Raising a lower bound with many small moment matrices: two Ge–H σ bonds and one Ge–O σ bond of the molecule [OH][GeH3] with its Ge–O–H3 angle at 180°

The molecule GeH₄O (SMILES [OH][GeH3]), with its Ge–O–H3 angle set to 180°. Bond lengths in Å: O–Ge 1.73; Ge–H4, Ge–H6 1.50. We keep 6 electrons in 6 atom-centred combinations of RHF/def2-SVP orbitals, and freeze the other 38. They are 1 = sp(O→Ge), 2 = sp(Ge→O), 3 = sp(Ge→H4), 4 = s(H4), 5 = sp(Ge→H6), 6 = s(H6).

Let a_p and b_p remove an up and a down electron from orbital p, and E_pq = a_p†a_q + b_p†b_q. Then H = Σ h_pq E_pq + ½ Σ (pq|rs) (E_pq E_rs − δ_qr E_ps) is defined by these rounded integrals, with h_pq = h_qp and (pq|rs) = (qp|rs) = (rs|pq). Any others are set to zero. That can drop small repulsion integrals, apart from their mean field, which we add to h. With that and the rounding, this H is only a model of the active space. Energies are in millihartree.
h11 = −2726, h22 = −1869, h33 = −1886, h44 = −1836, h55 = −1886, h66 = −1836, h12 = −415, h13 = −17, h14 = −10, h15 = −17, h16 = −10, h23 = −108, h24 = −10, h25 = −108, h26 = −10, h34 = −305, h35 = −142, h36 = −22, h45 = −22, h46 = −5, h56 = −305
(11|11) = 971, (11|22) = 401, (11|33) = 297, (11|44) = 224, (11|55) = 297, (11|66) = 224, (22|22) = 387, (22|33) = 356, (22|44) = 273, (22|55) = 356, (22|66) = 273, (33|33) = 455, (33|44) = 387, (33|55) = 371, (33|66) = 276, (44|44) = 768, (44|55) = 276, (44|66) = 209, (55|55) = 455, (55|66) = 387, (66|66) = 768
(12|12) = 13, (13|13) = 4, (15|15) = 4, (23|23) = 40, (24|24) = 4, (25|25) = 40, (26|26) = 4, (34|34) = 14, (35|35) = 44, (36|36) = 5, (45|45) = 5, (56|56) = 14
(11|12) = 17, (11|13) = −20, (11|14) = 6, (11|15) = −20, (11|16) = 6, (11|23) = 36, (11|24) = 4, (11|25) = 36, (11|26) = 4, (11|34) = −14, (11|35) = −16, (11|36) = 8, (11|45) = 8, (11|46) = −3, (11|56) = −14, (22|12) = 16, (22|13) = −3, (22|15) = −3, (22|23) = 21, (22|25) = 21, (22|35) = 5, (22|36) = 3, (22|45) = 3, (33|12) = −3, (33|23) = 18, (33|24) = −4, (33|25) = −6, (33|26) = 3, (33|34) = 24, (33|35) = 28, (33|36) = 4, (33|45) = −4, (33|56) = −3, (44|12) = −7, (44|13) = −3, (44|23) = 13, (44|24) = −17, (44|25) = −12, (44|26) = 3, (44|34) = 22, (44|35) = 24, (44|36) = 5, (44|45) = −21, (44|56) = −7, (55|12) = −3, (55|23) = −6, (55|24) = 3, (55|25) = 18, (55|26) = −4, (55|34) = −3, (55|35) = 28, (55|36) = −4, (55|45) = 4, (55|56) = 24, (66|12) = −7, (66|15) = −3, (66|23) = −12, (66|24) = 3, (66|25) = 13, (66|26) = −17, (66|34) = −7, (66|35) = 24, (66|36) = −21, (66|45) = 5, (66|56) = 22
(12|23) = 7, (12|25) = 7, (12|35) = −5, (13|23) = −7, (13|25) = −3, (15|23) = −3, (15|25) = −7, (23|25) = 7, (23|34) = 3, (23|35) = −5, (23|36) = 3, (23|45) = −4, (23|56) = −6, (24|35) = −4, (25|34) = −6, (25|35) = −5, (25|36) = −4, (25|45) = 3, (25|56) = 3, (26|35) = −4, (34|35) = 5, (35|36) = −4, (35|45) = −4, (35|56) = 5

E₀ is the lowest energy of this finite-basis H for 6 electrons with total spin 0. ⟨H⟩ is linear in the moments γ_pq = ⟨E_pq⟩ and Γ(pq|rs) = ⟨E_pq E_rs⟩ − δ_qr γ_ps, the spin-free one- and two-electron reduced density matrices (RDMs). As H is real, we can take the state to be real, with γ_pq = γ_qp and Γ(pq|rs) = Γ(rs|pq) = Γ(qp|sr). Minimizing ⟨H⟩ over all values of the moments that meet a chosen set of necessary conditions is a semidefinite program, and gives a lower bound (the variational 2-RDM method, or bootstrap).

Our operators are the excitations E_pq, the triplet excitations M_pq = √6 b_p†a_q, the singlet pairs S_pq = b_q a_p + b_p a_q, the triplet pairs T_pq = √6 a_q a_p, the hole pairs S† and T†, and c_p = √2 a_p and c†. The square roots only clear fractions. Averaging a state over all directions of its spin leaves γ and Γ unchanged, so we always do so, for trial states too. Then γ and Γ determine the averages of our operators' products. Normal ordering gives
⟨M_pq†M_rs⟩ = 3δ_pr γ_qs − Γ(qp|rs) − 2Γ(qs|rp)
⟨S_pq†S_rs⟩ = Γ(pr|qs) + Γ(ps|qr)
For holes, add 2δ_pq w_rs + 2δ_rs w_pq − δ_ps w_rq − δ_rq w_ps to each Γ(pq|rs), where w = δ − γ.

The N-representability conditions that we impose are:
- Sum rules, two for the number of electrons and one for the total spin: Σ γ_pp = 6, Σ_r Γ(pq|rr) = 5γ_pq and Σ_r Γ(pr|rq) = −γ_pq.
- Box bounds: 0 ≤ γ_pp ≤ 2, 0 ≤ Γ(pp|qq) ≤ 4, and any other γ is within ±1 and Γ within ±2.
- ⟨A†A⟩ ≥ 0 for each single operator A above.
- The square O†O has ⟨O†O⟩ ≥ 0 for every real combination O of the operators in a chosen basis, so that their moment matrix ⟨A†B⟩ is positive semidefinite. It has a block for each type of operator, and the constant 1 counts as type E. Complete blocks give the P (S, T), Q (S†, T†) and G (E, M) conditions.

This H is small enough to diagonalize, so we do that first. To make a trial state, we take the main kets of the exact lowest state, and optimize and round their amplitudes. This trial state, which we don't normalize, gives an upper bound. In its kets, pq creates the singlet pair a_p†b_q† + a_q†b_p†, and pp creates a_p†b_p†.
ψ = 100|11 34 56⟩ + 97|11 34 66⟩ + 97|11 44 56⟩ + 92|11 44 66⟩ + 73|11 33 56⟩ + 73|11 34 55⟩ + 71|11 33 66⟩ + 71|11 44 55⟩ + 52|11 33 55⟩ + 52|12 34 56⟩ + 50|12 34 66⟩ + 50|12 44 56⟩ + 48|12 44 66⟩ + 37|12 33 56⟩ + 37|12 34 55⟩ + 37|12 44 55⟩ + 36|12 33 66⟩ + 26|12 33 55⟩ + 21|22 34 56⟩ + 20|22 34 66⟩ + 20|22 44 56⟩ + 19|22 44 66⟩ + 15|22 33 56⟩ + 15|22 34 55⟩ + 14|22 33 66⟩ + 14|22 44 55⟩ − 11|11 33 46⟩ − 11|11 46 55⟩ + 10|22 33 55⟩ + 9|11 36 44⟩ + 8|11 45 66⟩ − 6|11 33 45⟩ − 6|11 36 55⟩ − 6|12 33 46⟩ − 5|12 46 55⟩ − 5|14 33 56⟩ − 5|14 33 66⟩ − 5|16 34 55⟩ − 5|16 44 55⟩ + 4|11 24 66⟩ + 4|11 26 44⟩ + 4|11 35 44⟩ + 4|11 35 66⟩ + 4|12 36 44⟩ + 4|12 45 66⟩ + 4|13 44 56⟩ + 4|13 44 66⟩ + 4|15 34 66⟩ + 4|15 44 66⟩ + 3|11 24 56⟩ + 3|11 26 34⟩ − 3|12 33 45⟩ − 3|12 36 55⟩ + 3|13 44 55⟩ − 3|14 33 55⟩ + 3|15 33 66⟩ − 3|16 33 55⟩ − 2|11 22 34⟩ − 2|11 22 56⟩ + 2|11 24 55⟩ + 2|11 26 33⟩ + 2|12 35 44⟩ + 2|12 35 66⟩ − 2|14 22 56⟩ − 2|14 22 66⟩ − 2|16 22 34⟩ − 2|16 22 44⟩ − 2|22 33 46⟩ + 2|22 36 44⟩ − 2|22 46 55⟩ + |11 23 56⟩ + |11 25 34⟩ − |13 22 56⟩ − |15 22 34⟩ + |23 44 56⟩ − |24 33 56⟩ − |24 33 66⟩ + |25 34 66⟩ − |26 34 55⟩ − |26 44 55⟩
Its energy is U ≈ −9455.764, and its correlation energy, counted from the determinant of its most occupied natural orbitals, is 23. The orbitals hold 1.61, 0.39, 0.88, 1.12, 0.88 and 1.12 electrons. By the gap we mean U minus the lower bound, and by a gain or loss a rise or fall of the lower bound. We also solve with complete blocks beforehand, and use that bound and E₀ to judge our progress and decide when to stop.

We start with these operators in the basis:
Complete blocks: E, S
The bound is then −9472.93.

Small matrices are cheaper than large ones, so instead of enlarging that basis we now choose small sets of operators of one type, and require each set's own moment matrix to be positive semidefinite. Sets may overlap. A step can start a new set, extend one, or merge two, and its cost is the number of new entries below the diagonal. At each step we look for moves that would rule out the current minimizer, and shortlist them by cheap estimates that use ψ. We try each candidate by solving again, and keep the one that gains most for its cost. Those that we show or work through are picked afterwards: the best of each sort of move, and a random sample of the others. Choices are made before rounding, and ties or very near ties are broken arbitrarily. Gains, losses and computed bounds follow from the rounded gaps, so a very small gain or loss shows as zero. Moments, matrix entries, weights and other diagnostics are each rounded from unrounded values, so they can disagree in the last digits, or show as zero when small. Numbers are computed in floating point unless they are called proved. Proved bounds are rounded outwards, and the windows between them come from the printed numbers, as do percentages. By the minimizer we mean the optimal moments, taken near their analytic centre if they aren't unique.

Steps 1 to 16, showing only what we keep:
step | gap | choice | cost | gain
1 | 17.17 | start {M33, M34} | 1 | 1.58
2 | 15.59 | start {M12, M22} | 1 | 1.59
3 | 14.00 | start {M55, M56} | 1 | 1.20
4 | 12.80 | add M43 to {M33, M34} | 2 | 1.41
5 | 11.39 | add M65 to {M55, M56} | 2 | 1.03
6 | 10.36 | start {S11†, S12†} | 1 | 0.49
7 | 9.87 | start {T12†, T14†, T16†} | 3 | 1.48
8 | 8.39 | add M65 to {M33, M34, M43} | 3 | 0.26
9 | 8.13 | add M21 to {M12, M22} | 2 | 0.13
10 | 8.00 | add M63 to {M55, M56, M65} | 3 | 0.17
11 | 7.83 | add M51 to {M55, M56, M63, M65} | 4 | 0.17
12 | 7.66 | add M45 to {M33, M34, M43, M65} | 4 | 0.15
13 | 7.51 | add S35† to {S11†, S12†} | 2 | 0.08
14 | 7.43 | start {T12†, T15†, T23†} | 3 | 0.14
15 | 7.29 | add M31 to {M33, M34, M43, M45, M65} | 5 | 0.21
16 | 7.08 | add M66 to {M51, M55, M56, M63, M65} | 5 | 0.17

The dual solution is a certificate: it writes ⟨H⟩ as the bound plus nonnegative terms, such as weighted squares. A term's slack is its value in ψ, so the slacks add up to the gap and show where the bound, or ψ, falls short. In a tight certificate, an operator's square can therefore have a large weight only if the operator nearly annihilates ψ. A certificate's split into squares isn't unique, so squares that we quote in different places can come from different splits.

Step 17. The gap is 6.91. We try 18 candidates, and show 8.
Slack in each block or other part of the certificate, leaving out any that rounds to zero: E 3.5, M 0.8, S 2.2, S† 0.2, T† 0.2.
Terms with most slack, taking at most one from each block: the square of E44 + 0.94 E33 + 0.73 E55 − 3.56 + … with weight 105 has 0.9; the square of S22 − 0.87 S12 + 0.53 S33 + 0.44 S55 + … with weight 55 has 0.8.
The off-diagonal moments that lower the minimizer's energy most, relative to ψ, are γ35 = 0.095 (0.085 in ψ; coefficient −284 in ⟨H⟩, counting every term with this moment), γ23 = 0.048 (0.035 in ψ; coefficient −216 in ⟨H⟩), γ25 = 0.048 (0.035 in ψ; coefficient −216 in ⟨H⟩) and Γ(35|35) = −0.016 (0.004 in ψ; coefficient 44 in ⟨H⟩).
The minimizer has Γ(44|44) = 0.533 (0.538 in ψ) and Γ(34|44) = 0.5531 (0.5562 in ψ; coefficient 44 in ⟨H⟩). For A = S44†, B = S34† and C = S16†,
⟨A†A⟩ = 4 − 4γ44 + 2Γ(44|44) = 0.5929
⟨A†B⟩ = −2γ34 + 2Γ(34|44) = −0.8307, ⟨B†B⟩ = 2 − γ33 − γ44 + Γ(33|44) + Γ(34|43) = 1.158
⟨A†C⟩ = 2Γ(14|64) = 0.006, ⟨B†C⟩ = Γ(13|64) + Γ(14|63) = 0.028, ⟨C†C⟩ = 2 − γ11 − γ66 + Γ(11|66) + Γ(16|61) = 0.16
So O = A + 0.7B − 0.2C has ⟨O†O⟩ = −0.0065, against 0.0089 in ψ.
candidate | a violated O | ⟨O†O⟩ | in ψ | cost | gain
merge {M31, M33, M34, M43, M45, M65} and {M51, M55, M56, M63, M65, M66} | (no short one found with round coefficients and a sizeable violation) | – | – | 25 | 0.37
add M44 to {M31, M33, M34, M43, M45, M65} | M43 − 0.7 M44 − 0.1 M45 + 0.05 M65 + 0.04 M31 | −0.0068 | 0.0045 | 6 | 0.21
add M21 to {M51, M55, M56, M63, M65, M66} | M55 + 0.91 M65 − 0.6 M56 − 0.24 M66 − 0.03 M21 | −0.0022 | 0.0062 | 6 | 0.05
add M31 to {M51, M55, M56, M63, M65, M66} | M55 + 0.9 M65 − 0.6 M56 − 0.24 M66 + 0.04 M31 | −0.0027 | 0.0072 | 6 | 0.05
add T13† to {T12†, T15†, T23†} | T12† + 0.1 T13† + 0.1 T15† | −0.00029 | 0.0010 | 3 | 0.04
start {S16†, S34†, S44†} | S44† + 0.7 S34† − 0.2 S16† | −0.0065 | 0.0089 | 3 | 0.08
start {S56†, S66†} | S66† + 0.72 S56† | −0.0011 | 0.0015 | 1 | 0.00
start {T12, T34, T56} | T34 + T56 − 0.9 T12 | −0.016 | 0.010 | 3 | 0.06
We add M44 to {M31, M33, M34, M43, M45, M65}.

Step 18. The gap is 6.70. We try 18 candidates, and show 5.
candidate | a violated O | ⟨O†O⟩ | in ψ | cost | gain
merge {M51, M55, M56, M63, M65, M66} and {M31, M33, M34, M43, M44, M45, M65} | (no short one found with round coefficients and a sizeable violation) | – | – | 30 | 0.34
add M15 to {M12, M21, M22} | M22 − 0.53 M21 + 0.1 M15 | −0.0018 | 0.0055 | 3 | 0.03
add M34 to {M51, M55, M56, M63, M65, M66} | M55 + 0.9 M65 − 0.61 M56 − 0.25 M66 − 0.05 M34 | −0.0031 | 0.0069 | 6 | 0.09
start {T12†, T34†, T56†} | T34† + T56† − 0.7 T12† | −0.016 | 0.0080 | 3 | 0.06
start {T34†, T56†} | T34† + T56† | −0.0053 | 0.0089 | 1 | 0.01
We start {T12†, T34†, T56†}.

Step 19. The gap is 6.64. We try 20 candidates, and show 6.
candidate | a violated O | ⟨O†O⟩ | in ψ | cost | gain
merge {M51, M55, M56, M63, M65, M66} and {M31, M33, M34, M43, M44, M45, M65} | (no short one found with round coefficients and a sizeable violation) | – | – | 30 | 0.35
add M13 to {M12, M21, M22} | M22 − 0.53 M21 + 0.1 M13 | −0.0016 | 0.0054 | 3 | 0.03
add M52 to {M31, M33, M34, M43, M44, M45, M65} | M33 + 0.86 M43 − 0.66 M34 − 0.25 M44 + 0.1 M52 + 0.06 M65 | −0.0031 | 0.012 | 7 | 0.08
add T13† to {T12†, T15†, T23†} | T12† + 0.1 T13† + 0.1 T15† | −0.00034 | 0.0010 | 3 | 0.05
start {S33†, S56†, S66†} | S66† + 0.7 S56† + 0.04 S33† | −0.0032 | 0.0037 | 3 | 0.06
start {S56†, S66†} | S66† + 0.72 S56† | −0.0017 | 0.0015 | 1 | 0.02
We start {S33†, S56†, S66†}.

Step 20. The gap is 6.58. We try 21 candidates, and show 6.
The minimizer has Γ(66|66) = 0.5338 (0.5364 in ψ) and Γ(16|16) = −0.005 (−0.001 in ψ; coefficient 0 in ⟨H⟩). For A = S66†, B = S56† and C = S11†,
⟨A†A⟩ = 4 − 4γ66 + 2Γ(66|66) = 0.5983
⟨A†B⟩ = −2γ56 + 2Γ(56|66) = −0.8304, ⟨B†B⟩ = 2 − γ55 − γ66 + Γ(55|66) + Γ(56|65) = 1.1551
⟨A†C⟩ = 2Γ(16|16) = −0.0100, ⟨B†C⟩ = 2Γ(15|16) = −0.0092, ⟨C†C⟩ = 4 − 4γ11 + 2Γ(11|11) = 0.093
So O = A + 0.72B + 0.2C has ⟨O†O⟩ = −0.0016, against 0.0047 in ψ.
candidate | a violated O | ⟨O†O⟩ | in ψ | cost | gain
merge {M12, M21, M22} and {M31, M33, M34, M43, M44, M45, M65} | (no short one found with round coefficients and a sizeable violation) | – | – | 21 | 0.13
merge {M51, M55, M56, M63, M65, M66} and {M31, M33, M34, M43, M44, M45, M65} | (no short one found with round coefficients and a sizeable violation) | – | – | 30 | 0.34
merge {S11†, S12†, S35†} and {S33†, S56†, S66†} | S11† + 0.9 S66† + 0.67 S56† + 0.3 S12† + 0.04 S33† | −0.013 | 0.0090 | 9 | 0.07
add M66 to {M31, M33, M34, M43, M44, M45, M65} | M34 − M65 − 0.8 M33 − 0.8 M43 + 0.7 M44 + 0.7 M66 | −0.023 | 0.018 | 7 | 0.05
add S11† to {S33†, S56†, S66†} | S66† + 0.7 S56† + 0.2 S11† + 0.04 S33† | −0.0026 | 0.0068 | 3 | 0.04
add S14† to {S33†, S56†, S66†} | S66† + 0.7 S56† − 0.16 S14† | −0.0025 | 0.0065 | 3 | 0.09
We add S14† to {S33†, S56†, S66†}.

Step 21. The gap is 6.49. We try 22 candidates, and show 4.
candidate | a violated O | ⟨O†O⟩ | in ψ | cost | gain
merge {M51, M55, M56, M63, M65, M66} and {M31, M33, M34, M43, M44, M45, M65} | (no short one found with round coefficients and a sizeable violation) | – | – | 30 | 0.36
add M13 to {M12, M21, M22} | M22 − 0.53 M21 + 0.1 M13 | −0.0018 | 0.0054 | 3 | 0.03
add T13† to {T12†, T15†, T23†} | T12† + 0.1 T13† + 0.1 T15† | −0.00041 | 0.0010 | 3 | 0.05
start {T12†, T13†, T25†} | T12† + 0.1 T13† − 0.05 T25† | −0.00047 | 0.0013 | 3 | 0.03
We add T13† to {T12†, T15†, T23†}.

Step 22. The gap is 6.44. We try 20 candidates, and show 6.
candidate | a violated O | ⟨O†O⟩ | in ψ | cost | gain
merge {M12, M21, M22} and {M31, M33, M34, M43, M44, M45, M65} | (no short one found with round coefficients and a sizeable violation) | – | – | 21 | 0.15
merge {M51, M55, M56, M63, M65, M66} and {M31, M33, M34, M43, M44, M45, M65} | (no short one found with round coefficients and a sizeable violation) | – | – | 30 | 0.36
add M52 to {M31, M33, M34, M43, M44, M45, M65} | M33 + 0.87 M43 − 0.64 M34 − 0.24 M44 + 0.1 M52 + 0.06 M65 | −0.0038 | 0.012 | 7 | 0.09
add M55 to {M31, M33, M34, M43, M44, M45, M65} | M65 + 0.7 M33 − 0.7 M34 + 0.7 M55 | −0.015 | 0.0082 | 7 | 0.13
add M66 to {M31, M33, M34, M43, M44, M45, M65} | M65 − 0.8 M34 − 0.74 M44 − 0.7 M66 | −0.014 | 0.013 | 7 | 0.07
start {T26†, T36†, T56†} | T56† + 0.1 T36† + 0.04 T26† | −0.0020 | 0.0021 | 3 | 0.02
We add M55 to {M31, M33, M34, M43, M44, M45, M65}.

Step 23. The gap is 6.31. We try 20 candidates, and show 6.
candidate | a violated O | ⟨O†O⟩ | in ψ | cost | gain
merge {M51, M55, M56, M63, M65, M66} and {M31, M33, M34, M43, M44, M45, M55, M65} | (no short one found with round coefficients and a sizeable violation) | – | – | 24 | 0.23
add M25 to {M12, M21, M22} | M22 − 0.53 M21 − 0.04 M25 | −0.0024 | 0.0047 | 3 | 0.04
add M65 to {M12, M21, M22} | M22 + 0.7 M12 − 0.4 M21 + 0.05 M65 | −0.0016 | 0.0079 | 3 | 0.02
add M51 to {M31, M33, M34, M43, M44, M45, M55, M65} | M33 + 0.9 M43 − 0.6 M34 − 0.24 M44 + 0.04 M51 | −0.0029 | 0.0071 | 8 | 0.07
add S22† to {S14†, S33†, S56†, S66†} | S66† + 0.72 S56† − 0.1 S14† + 0.03 S22† + 0.03 S33† | −0.0018 | 0.0053 | 4 | 0.08
add S34† to {S14†, S33†, S56†, S66†} | S66† + 0.7 S56† + 0.5 S33† + 0.48 S34† | −0.0063 | 0.0027 | 4 | 0.02
We add S22† to {S14†, S33†, S56†, S66†}.

Step 24. The gap is 6.23. We try 19 candidates, and show 8.
The minimizer has Γ(12|22) = 0.128 (0.135 in ψ; coefficient 32 in ⟨H⟩) and Γ(11|22) = 0.353 (0.339 in ψ). For A = M22, B = M21 and C = M25,
⟨A†A⟩ = 3γ22 − 3Γ(22|22) = 1.0443
⟨A†B⟩ = 3γ12 − 3Γ(12|22) = 1.9777, ⟨B†B⟩ = 3γ11 − 2Γ(11|22) − Γ(12|21) = 3.7493
⟨A†C⟩ = 3γ25 − 3Γ(22|25) = 0.120, ⟨B†C⟩ = 3γ15 − Γ(12|25) − 2Γ(15|22) = 0.070, ⟨C†C⟩ = 3γ55 − 2Γ(22|55) − Γ(25|52) = 2.15
So O = A − 0.53B − 0.04C has ⟨O†O⟩ = −0.0021, against 0.0047 in ψ.
candidate | a violated O | ⟨O†O⟩ | in ψ | cost | gain
merge {M12, M21, M22} and {M51, M55, M56, M63, M65, M66} | (no short one found with round coefficients and a sizeable violation) | – | – | 18 | 0.12
merge {M51, M55, M56, M63, M65, M66} and {M31, M33, M34, M43, M44, M45, M55, M65} | (no short one found with round coefficients and a sizeable violation) | – | – | 24 | 0.24
add M25 to {M12, M21, M22} | M22 − 0.53 M21 − 0.04 M25 | −0.0021 | 0.0047 | 3 | 0.04
add M34 to {M12, M21, M22} | M22 + 0.8 M12 − 0.37 M21 − 0.04 M34 | −0.0022 | 0.0062 | 3 | 0.04
add M56 to {M12, M21, M22} | M22 + 0.8 M12 − 0.38 M21 − 0.04 M56 | −0.0019 | 0.0081 | 3 | 0.04
add M12 to {M31, M33, M34, M43, M44, M45, M55, M65} | M65 − 0.7 M34 + 0.7 M55 + 0.63 M33 + 0.3 M12 | −0.010 | 0.025 | 8 | 0.14
add M21 to {M31, M33, M34, M43, M44, M45, M55, M65} | M65 + 0.7 M55 − 0.6 M34 + 0.57 M33 − 0.03 M21 | −0.0027 | 0.010 | 8 | 0.09
add M51 to {M31, M33, M34, M43, M44, M45, M55, M65} | M33 + 0.9 M43 − 0.6 M34 − 0.24 M44 + 0.04 M51 | −0.0030 | 0.0071 | 8 | 0.08
We add M12 to {M31, M33, M34, M43, M44, M45, M55, M65}.

Step 25. The gap is 6.09. We try 21 candidates, and show 7.
The minimizer has Γ(12|22) = 0.128 (0.135 in ψ; coefficient 32 in ⟨H⟩) and Γ(11|22) = 0.352 (0.339 in ψ). For A = M22, B = M21 and C = M15,
⟨A†A⟩ = 3γ22 − 3Γ(22|22) = 1.0408
⟨A†B⟩ = 3γ12 − 3Γ(12|22) = 1.9759, ⟨B†B⟩ = 3γ11 − 2Γ(11|22) − Γ(12|21) = 3.754
⟨A†C⟩ = −2Γ(12|25) − Γ(15|22) = −0.043, ⟨B†C⟩ = −3Γ(12|15) = 0.000, ⟨C†C⟩ = 3γ55 − 2Γ(11|55) − Γ(15|51) = 0.51
So O = A − 0.53B + 0.1C has ⟨O†O⟩ = −0.0027, against 0.0055 in ψ.
candidate | a violated O | ⟨O†O⟩ | in ψ | cost | gain
merge {M12, M21, M22} and {M12, M31, M33, M34, M43, M44, M45, M55, M65} | (no short one found with round coefficients and a sizeable violation) | – | – | 16 | 0.08
merge {M51, M55, M56, M63, M65, M66} and {M12, M31, M33, M34, M43, M44, M45, M55, M65} | (no short one found with round coefficients and a sizeable violation) | – | – | 28 | 0.28
add M13 to {M12, M21, M22} | M22 − 0.53 M21 + 0.1 M13 | −0.0024 | 0.0054 | 3 | 0.06
add M15 to {M12, M21, M22} | M22 − 0.53 M21 + 0.1 M15 | −0.0027 | 0.0055 | 3 | 0.06
add M26 to {M12, M21, M22} | M22 − 0.53 M21 − 0.03 M26 | −0.0020 | 0.0049 | 3 | 0.04
add M56 to {M12, M31, M33, M34, M43, M44, M45, M55, M65} | M33 + 0.8 M43 + 0.7 M55 − 0.7 M56 − 0.45 M34 | −0.016 | 0.0085 | 9 | 0.19
add S45† to {S11†, S12†, S35†} | S11† + 0.4 S45† + 0.36 S12† + 0.31 S35† | −0.0029 | 0.0059 | 3 | 0.01
We add M56 to {M12, M31, M33, M34, M43, M44, M45, M55, M65}.

Step 26. The gap is 5.90. We try 20 candidates, and show 5.
The minimizer has Γ(12|22) = 0.128 (0.135 in ψ; coefficient 32 in ⟨H⟩) and Γ(11|22) = 0.352 (0.339 in ψ). For A = M22, B = M21 and C = M25,
⟨A†A⟩ = 3γ22 − 3Γ(22|22) = 1.0403
⟨A†B⟩ = 3γ12 − 3Γ(12|22) = 1.9759, ⟨B†B⟩ = 3γ11 − 2Γ(11|22) − Γ(12|21) = 3.756
⟨A†C⟩ = 3γ25 − 3Γ(22|25) = 0.124, ⟨B†C⟩ = 3γ15 − Γ(12|25) − 2Γ(15|22) = 0.070, ⟨C†C⟩ = 3γ55 − 2Γ(22|55) − Γ(25|52) = 2.14
So O = A − 0.53B − 0.04C has ⟨O†O⟩ = −0.0026, against 0.0047 in ψ.
candidate | a violated O | ⟨O†O⟩ | in ψ | cost | gain
add M13 to {M12, M21, M22} | M22 − 0.53 M21 + 0.1 M13 | −0.0026 | 0.0054 | 3 | 0.06
add M16 to {M12, M21, M22} | M22 − 0.53 M21 + 0.06 M16 | −0.0017 | 0.0049 | 3 | 0.03
add M25 to {M12, M21, M22} | M22 − 0.53 M21 − 0.04 M25 | −0.0026 | 0.0047 | 3 | 0.06
add M11 to {M12, M31, M33, M34, M43, M44, M45, M55, M56, M65} | M12 + 0.87 M55 + 0.6 M65 − 0.45 M56 − 0.35 M11 | −0.0045 | 0.0077 | 10 | 0.06
start {M13, M21, M22} | M22 − 0.53 M21 + 0.1 M13 | −0.0026 | 0.0054 | 3 | 0.06
We add M13 to {M12, M21, M22}.

Step 27. The gap is 5.84. We try 19 candidates, and show 6.
candidate | a violated O | ⟨O†O⟩ | in ψ | cost | gain
add M36 to {M12, M31, M33, M34, M43, M44, M45, M55, M56, M65} | M33 − 0.7 M34 + 0.33 M44 − 0.08 M36 − 0.05 M31 | −0.0011 | 0.0048 | 10 | 0.09
add M51 to {M12, M31, M33, M34, M43, M44, M45, M55, M56, M65} | M33 + 0.9 M43 − 0.62 M34 − 0.25 M44 + 0.03 M51 | −0.0016 | 0.0051 | 10 | 0.06
add M15 to {M12, M13, M21, M22} | M22 − 0.52 M21 + 0.1 M15 + 0.07 M13 | −0.0034 | 0.0041 | 4 | 0.13
add M16 to {M12, M13, M21, M22} | M22 − 0.53 M21 + 0.1 M13 + 0.07 M16 | −0.0027 | 0.0053 | 4 | 0.11
start {S11†, S12†, S45†} | S11† + 0.37 S12† + 0.03 S45† | −0.00042 | 0.0015 | 3 | 0.02
start {S25†, S34†, S44†} | S44† + 0.7 S34† − 0.07 S25† | −0.0036 | 0.0065 | 3 | 0.06
We add M15 to {M12, M13, M21, M22}.

Step 28. The gap is 5.71. We try 21 candidates, and show 6.
The minimizer has Γ(44|44) = 0.535 (0.538 in ψ) and Γ(14|14) = −0.008 (−0.001 in ψ; coefficient 0 in ⟨H⟩). For A = S44†, B = S34† and C = S11†,
⟨A†A⟩ = 4 − 4γ44 + 2Γ(44|44) = 0.5970
⟨A†B⟩ = −2γ34 + 2Γ(34|44) = −0.8301, ⟨B†B⟩ = 2 − γ33 − γ44 + Γ(33|44) + Γ(34|43) = 1.1538
⟨A†C⟩ = 2Γ(14|14) = −0.0150, ⟨B†C⟩ = 2Γ(13|14) = −0.004, ⟨C†C⟩ = 4 − 4γ11 + 2Γ(11|11) = 0.097
So O = A + 0.7B + 0.2C has ⟨O†O⟩ = −0.0030, against 0.0052 in ψ.
candidate | a violated O | ⟨O†O⟩ | in ψ | cost | gain
merge {M51, M55, M56, M63, M65, M66} and {M12, M13, M15, M21, M22} | (no short one found with round coefficients and a sizeable violation) | – | – | 30 | 0.08
add M52 to {M51, M55, M56, M63, M65, M66} | M55 − 0.76 M56 + 0.5 M52 − 0.3 M51 + 0.3 M66 + 0.1 M63 | −0.0028 | 0.010 | 6 | 0.04
add M23 to {M12, M31, M33, M34, M43, M44, M45, M55, M56, M65} | M43 − 0.72 M44 − 0.12 M45 + 0.04 M31 − 0.024 M23 − 0.02 M55 | −0.00038 | 0.0033 | 10 | 0.04
add M36 to {M12, M31, M33, M34, M43, M44, M45, M55, M56, M65} | M33 − 0.7 M34 + 0.33 M44 − 0.08 M36 − 0.05 M31 | −0.0013 | 0.0048 | 10 | 0.10
add S44† to {S14†, S22†, S33†, S56†, S66†} | S66† + 0.7 S56† − 0.6 S44† + 0.47 S33† | −0.0054 | 0.0039 | 5 | 0.01
start {S11†, S34†, S44†} | S44† + 0.7 S34† + 0.2 S11† | −0.0030 | 0.0052 | 3 | 0.02
We add M36 to {M12, M31, M33, M34, M43, M44, M45, M55, M56, M65}.

Step 29. The gap is 5.61. We try 21 candidates, and show 8.
The minimizer has Γ(11|11) = 1.252 (1.268 in ψ). For A = S11†, B = S12† and C = S45†,
⟨A†A⟩ = 4 − 4γ11 + 2Γ(11|11) = 0.09752
⟨A†B⟩ = −2γ12 + 2Γ(11|12) = −0.25987, ⟨B†B⟩ = 2 − γ11 − γ22 + Γ(11|22) + Γ(12|21) = 0.6936
⟨A†C⟩ = 2Γ(14|15) = −0.0161, ⟨B†C⟩ = Γ(14|25) + Γ(15|24) = 0, ⟨C†C⟩ = 2 − γ44 − γ55 + Γ(44|55) + Γ(45|54) = 0.51
So O = A + 0.37B + 0.03C has ⟨O†O⟩ = −0.00034, against 0.0015 in ψ.
candidate | a violated O | ⟨O†O⟩ | in ψ | cost | gain
merge {M51, M55, M56, M63, M65, M66} and {M12, M13, M15, M21, M22} | (no short one found with round coefficients and a sizeable violation) | – | – | 30 | 0.08
add M52 to {M51, M55, M56, M63, M65, M66} | M55 − 0.74 M56 + 0.5 M52 − 0.3 M51 + 0.3 M66 + 0.11 M63 | −0.0029 | 0.0091 | 6 | 0.04
add M11 to {M12, M13, M15, M21, M22} | M22 − 0.42 M21 + 0.2 M11 + 0.07 M13 + 0.07 M15 | −0.00059 | 0.0027 | 5 | 0.03
add M41 to {M12, M31, M33, M34, M36, M43, M44, M45, M55, M56, M65} | M43 − 0.51 M44 + 0.2 M33 − 0.14 M41 − 0.1 M31 − 0.09 M45 | −0.00066 | 0.0026 | 11 | 0.05
add M52 to {M12, M31, M33, M34, M36, M43, M44, M45, M55, M56, M65} | M43 − 0.56 M44 + 0.17 M33 + 0.08 M36 + 0.04 M52 + 0.036 M31 | −0.00046 | 0.0042 | 11 | 0.04
add S34† to {S14†, S22†, S33†, S56†, S66†} | S66† + 0.7 S56† + 0.6 S33† + 0.6 S34† | −0.011 | 0.0040 | 5 | 0.04
start {S11†, S12†, S45†} | S11† + 0.37 S12† + 0.03 S45† | −0.00034 | 0.0015 | 3 | 0.01
start {S11†, S34†, S44†} | S44† + 0.7 S34† + 0.2 S11† | −0.0028 | 0.0052 | 3 | 0.01
We add S34† to {S14†, S22†, S33†, S56†, S66†}.

Steps 30 to 33, showing only what we keep:
step | gap | choice | cost | gain
30 | 5.57 | start {S26†, S34†, S44†} | 3 | 0.07
31 | 5.50 | add S35† to {S26†, S34†, S44†} | 3 | 0.04
32 | 5.46 | add S45† to {S26†, S34†, S35†, S44†} | 4 | 0.05
33 | 5.41 | add S22† to {S26†, S34†, S35†, S44†, S45†} | 5 | 0.06

We stop here to keep the program small. We end with 9 sets and 125 entries, for which the bound is −9461.11 and the gap is 5.35:
set | loss if removed
M51, M55, M56, M63, M65, M66 | 0.45
M12, M13, M15, M21, M22 | 0.36
M12, M31, M33, M34, M36, M43, M44, M45, M55, M56, M65 | 2.98
S11†, S12†, S35† | 1.09
S14†, S22†, S33†, S34†, S56†, S66† | 0.40
S22†, S26†, S34†, S35†, S44†, S45† | 0.22
T12†, T14†, T16† | 0.00
T12†, T34†, T56† | 0.03
T12†, T13†, T15†, T23† | 0.29
Merging all the sets of each type would take 247 entries and leave a gap of 4.76.

Completing every block, which gives all of P, Q and G, would leave a gap of 3.36. Adding the T1 and T2 conditions as well, ⟨O†O + OO†⟩ ≥ 0 for every cubic O, would leave 1.677.

The sum-of-squares certificate for the conditions that we chose, rounded to rational numbers and verified in exact arithmetic, proves E₀ ≥ −9461.12. These are some of its main squares:
weight | operator | slack
276 | E55 + 0.56 E66 + 0.54 E22 − 2.73 + … | 0.3
229 | E33 + 0.54 E44 + 0.43 E22 − 2.09 + … | 0.3
95 | S56 − 0.72 S66 − 0.45 S55 − 0.07 S46 + … | 0.2
91 | S34 − 0.74 S44 − 0.41 S33 − 0.13 S35 + … | 0.1
65 | M33 − 0.59 M34 + 0.3 M44 + 0.19 M43 + … | 0.3
35 | M55 − 0.77 M56 + 0.64 M66 − 0.53 M65 + … | 0.2
The sum E55 + E66 counts the electrons in sp(Ge→H6) and s(H6) together, and that number fluctuates much less than its parts: its variance is 0.010 in ψ, against 0.41 for E55 alone.
The sum E33 + E44 counts the electrons in sp(Ge→H4) and s(H4) together, and that number fluctuates much less than its parts: its variance is 0.010 in ψ, against 0.41 for E33 alone.
The operator S56 − 0.9 S66 takes an electron from the antibonding combination of sp(Ge→H6) and s(H6), φ5 − 0.9φ6 (where φ_p is orbital p), which holds only 0.02 electrons. So its square averages to only 0.023 in ψ, against 1.2 for S56 alone.

With the trial state, we have proved −9461.12 ≤ E₀ ≤ −9455.76, a window of 5.36, or 23% of ψ's correlation energy. Our earlier diagonalization gave E₀ ≈ −9457.44, so the lower bound is off by 3.68 and the upper by 1.68.